Energy bounds for the spin-½ Heisenberg chain with bonds from the substitution A → AAB, B → AAA

An infinite chain has spins Sₙ of length ½ (ħ = 1). A bond of type A adds Sₙ·Sₙ₊₁ to H, and one of type B adds 0.5 Sₙ·Sₙ₊₁. The letters are those of the infinite word that A → AAB, B → AAA generates. Bound the ground-state energy per site, e.

Bounds are rounded outwards (lower ones down, upper ones up). Gaps come from the printed bounds.

The word begins AABAABAAAAABAABAAAAABAAB. The letter counts transform by [[2, 3], [1, 0]], with leading eigenvalue 3, so A and B have frequencies 3/4 and 1/4. Counting longer words in the substituted ones gives theirs likewise. Share each term equally among the windows of three spins that hold it. H is the sum of the windows' operators, so e is at least the mean of their lowest levels.

bonds | frequency | operator | lowest level
AA | 1/2 | 0.5 S₁·S₂ + 0.5 S₂·S₃ | −0.5
AB | 1/4 | 0.5 S₁·S₂ + 0.25 S₂·S₃ | −(3 + 2√3)/16 ≈ −0.40401
BA | 1/4 | 0.25 S₁·S₂ + 0.5 S₂·S₃ | −(3 + 2√3)/16 ≈ −0.40401

So e ≥ −0.4521.

On four spins equal shares give −0.4763. Shares may depend on the word, if they still add up along the chain. These optimized and rounded ones do better:

bonds | frequency | operator | lowest level
AAA | 1/4 | 0.3 S₁·S₂ + 0.4 S₂·S₃ + 0.3 S₃·S₄ | −(5 + 2√7)/20 ≈ −0.5146
AAB | 1/4 | 0.3 S₁·S₂ + 0.5 S₂·S₃ + 0.1 S₃·S₄ | −(9 + 2√21)/40 ≈ −0.4541
ABA | 1/4 | 0.2 S₁·S₂ + 0.3 S₂·S₃ + 0.2 S₃·S₄ | −(7 + 2√13)/40 ≈ −0.3553
BAA | 1/4 | 0.1 S₁·S₂ + 0.5 S₂·S₃ + 0.3 S₃·S₄ | −(9 + 2√21)/40 ≈ −0.4541

So e ≥ −0.4446.

On five spins equal shares give −0.4329. These optimized and rounded ones do better:

bonds | frequency | operator | lowest level
AAAA | 1/6 | 0.2 S₁·S₂ + 0.3 S₂·S₃ + 0.3 S₃·S₄ + 0.2 S₄·S₅ | −0.4692
AAAB | 1/12 | 0.2 S₁·S₂ + 0.5 S₂·S₃ + 0.8 S₃·S₄ + 0.25 S₄·S₅ | −0.8400
AABA | 1/4 | 0 | 0
ABAA | 1/4 | 0 | 0
BAAA | 1/12 | 0.25 S₁·S₂ + 0.8 S₂·S₃ + 0.5 S₃·S₄ + 0.2 S₄·S₅ | −0.8400
BAAB | 1/6 | 0.25 S₁·S₂ + S₂·S₃ + S₃·S₄ + 0.25 S₄·S₅ | −(5 + 2√5)/8 ≈ −1.1840

So e ≥ −0.4156.

From above, cut the chain into blocks in symmetrized ground states, so that cut bonds average to zero. For example, open blocks have ground energies −0.750 for A, −0.375 for B, −1.616 for AAA, −1.286 for AAB and −1.526 for ABA. Optimized cuts give e ≤ −0.333 for blocks of up to 2 spins, −0.367 for 4, −0.386 for 6, −0.386 for 8, −0.389 for 10, −0.392 for 12 and −0.392 for 14. With up to six, the main blocks are AAAAA (49.9% of the spins), AABAA (33.5%) and AA (16.6%). After 6 substitutions A and B become blocks of 729 and 729 spins that tile the chain with the frequencies of A and B. On them, matrix-product states of bond dimension 16 have energies of at most −289.10 and −289.10, so the mean energy over the mean length gives e ≤ −0.3965.

In the optimized lower bounds below, each window may pass to the next any operator on their common spins, which can beat the shares printed above. A gap is the distance to −0.3965, as a fraction of |e| ≈ 0.3965.

spins | words | equal shares | gap | optimized | gap | time
3 | 3 | −0.4521 | 14% | −0.4521 | 14% | 0.05 s
4 | 4 | −0.4763 | 20% | −0.4441 | 12% | 0.08 s
5 | 6 | −0.4329 | 9.2% | −0.4153 | 4.7% | 0.2 s
6 | 8 | −0.443 | 12% | −0.415 | 4.7% | 0.3 s
7 | 9 | −0.424 | 6.9% | −0.4054 | 2.2% | 0.7 s
8 | 10 | −0.429 | 8.2% | −0.4045 | 2.0% | 3 s

Hence −0.4045 ≤ e ≤ −0.3965. The lower bound comes from the optimized windows of eight spins in this table, by a separate certificate that is not printed.